Certifying the spin gap of a C₁₂H₁₂ hydrocarbon with one hexagon in the Hubbard model

The molecule is C₁₂H₁₂, with the SMILES C=CC=CC(=C)c1ccccc1. Its 12 carbons, numbered in that order, have one π orbital each, and the 12 bonds are 1–2–3–4–5–6, 7–8–9–10–11–12, 5–7 and 7–12. The Hamiltonian is H = −t Σ hᵢⱼ + U Σ nᵢ↑nᵢ↓, where hᵢⱼ = Σσ (c†ᵢσ cⱼσ + h.c.) hops along a bond. Here t = 1 and U = 2, so energies are in units of t.

For 12 π electrons in this finite lattice model, E(S) is the lowest energy with total spin S. Which spin lies lowest, and by how much?

Bounds are rounded outwards (lower ones down, upper ones up). Gaps and percentages come from the rounded numbers.

The Hückel levels are ±2.224, ±1.777, ±1.414, ±1, ±0.845 and ±0.423, so 12 free electrons close a shell below a gap of 0.846. Atom by atom, the frontier orbitals are (0.48, 0.20, −0.39, −0.37, 0.24, 0.56, −0.09, −0.14, 0.03, 0.15, 0.03, −0.14) at −0.423 and (0.48, −0.20, −0.39, 0.37, 0.24, −0.56, 0.09, −0.14, −0.03, 0.15, −0.03, −0.14) at 0.423. Atoms 1, 3, 5, 8, 10 and 12 form one sublattice, against six in the other, so Lieb's theorem gives S = 0, but not the size of the gap. The table has the first four of the seven possible spins.

S | multiplets | free electrons | E(S) ≤ (Lanczos vector)
0 | 226,512 | −15.37 | −10.309
1 | 382,239 | −14.52 | −9.752
2 | 196,625 | −12.83 | −8.586
3 | 44,044 | −10.83 | −7.160

The trial states suggest Δ = E(1) − E(0) ≈ 0.557, but a positive lower bound on Δ needs a lower bound on E(1) above −10.309. We minimize ⟨H⟩ over moments for which ⟨A†B⟩ is a positive semidefinite matrix, and verify the dual solution in interval arithmetic. The sector enters as ⟨A†Z⟩ = 0 for Z = Σnᵢ − 12 and the total Sᶻ − S and S⁺, which annihilate a multiplet's top state. Moments are averaged over particle–hole conjugation and the symmetry (8↔12, 9↔11). Rung 0 draws A and B from 1, cᵢσ, nᵢ, nᵢ↑nᵢ↓, cᵢ↑cᵢ↓ and the spins Sᵢ, and each later rung adds a family, all together with adjoints, spin-rotated images and i ↔ j.

rung | added | moments | seconds | E(0) ≥ | E(1) ≥ | Δ ≥ | Δ ≤
0 | – | 228 and 402 | 0.4 | −15.369 | −14.522 | −4.213 | 5.617
1 | nᵢ↓cᵢ↑ on the 12 atoms | 296 and 544 | 0.5 | −10.763 | −10.294 | 0.015 | 1.011
2 | Sᶻᵢcⱼ↑ + S⁻ᵢcⱼ↓ on the 12 bonds | 524 and 1032 | 1.7 | −10.502 | −9.997 | 0.312 | 0.750
3 | Sᶻᵢcₖ↑ + S⁻ᵢcₖ↓ on the 14 pairs i, k two bonds apart | 965 and 1954 | 7.2 | −10.416 | −9.935 | 0.374 | 0.664
4 | nᵢcⱼ↑ on the 12 bonds | 1439 and 2963 | 23 | −10.406 | −9.905 | 0.404 | 0.654
5 | c†ⱼ↓cᵢ↑cᵢ↓ on the 12 bonds | 2035 and 4216 | 49 | −10.362 | −9.855 | 0.454 | 0.610

Rung 1 is the first to prove Δ > 0, and the last bracket is 28% as wide as the expected gap. For the other spins, rung 1 without the condition on S⁺ gives E(S) ≥ −9.199 for all S ≥ 2. So the ground state is a singlet, and these bounds put every other spin at least 0.454 higher. The differences of each rung's two lower bounds, 0.469, 0.505, 0.481, 0.501 and 0.507 from rung 1 on, are only estimates. At rung 3, a rotation-invariant mixture with only ⟨S²⟩ ≥ 2 has 965 moments and gives E(1) ≥ −10.413, a loss of 0.478. Keeping Sᶻ = 1 but dropping the condition on S⁺ gives −9.936, a loss of 0.001.

Some uncertified moments at rung 5, beside the symmetry-averaged trial states', are:

moment | S = 0, optimum | S = 0, trial | S = 1, optimum | S = 1, trial
⟨Sᶻ₁⟩ | 0.000 | 0.000 | 0.256 | 0.289
⟨Sᶻ₂⟩ | 0.000 | 0.000 | −0.003 | −0.015
⟨Sᶻ₃⟩ | 0.000 | 0.000 | 0.153 | 0.179
⟨Sᶻ₄⟩ | 0.000 | 0.000 | 0.125 | 0.139
⟨Sᶻ₅⟩ | 0.000 | 0.000 | 0.023 | 0.019
⟨Sᶻ₆⟩ | 0.000 | 0.000 | 0.334 | 0.354
⟨Sᶻ₇⟩ | 0.000 | 0.000 | 0.012 | 0.002
⟨Sᶻ₈⟩ | 0.000 | 0.000 | 0.030 | 0.014
⟨h₁₂⟩ | 1.578 | 1.600 | 1.218 | 1.194
⟨h₂₃⟩ | 0.908 | 0.888 | 1.222 | 1.269
⟨h₃₄⟩ | 1.465 | 1.482 | 0.950 | 0.855
⟨h₄₅⟩ | 0.865 | 0.839 | 1.201 | 1.265
⟨h₅₆⟩ | 1.453 | 1.495 | 0.969 | 0.948
⟨h₅₇⟩ | 0.734 | 0.704 | 0.815 | 0.762
⟨h₇₈⟩ | 1.172 | 1.183 | 1.122 | 1.157
⟨h₈₉⟩ | 1.271 | 1.280 | 1.270 | 1.287
electrons per orbital at −0.845 | 1.907 | 1.918 | 1.844 | 1.893
electrons per orbital at −0.423 | 1.804 | 1.834 | 1.107 | 1.036
electrons per orbital at 0.423 | 0.196 | 0.166 | 0.893 | 0.964
electrons per orbital at 0.845 | 0.092 | 0.082 | 0.156 | 0.107

For other values of U the first rungs give these lower bounds on Δ.

U | E(0) ≤ | E(1) ≤ | difference | rung 1 | rung 2 | rung 3
1 | −12.604 | −11.925 | 0.679 | 0.478 | 0.585 | 0.612
4 | −7.041 | −6.653 | 0.388 | −0.631 | −0.103 | 0.045
8 | −3.983 | −3.765 | 0.218 | −0.826 | −0.300 | −0.085
16 | −2.069 | −1.957 | 0.112 | −0.553 | −0.210 | −0.042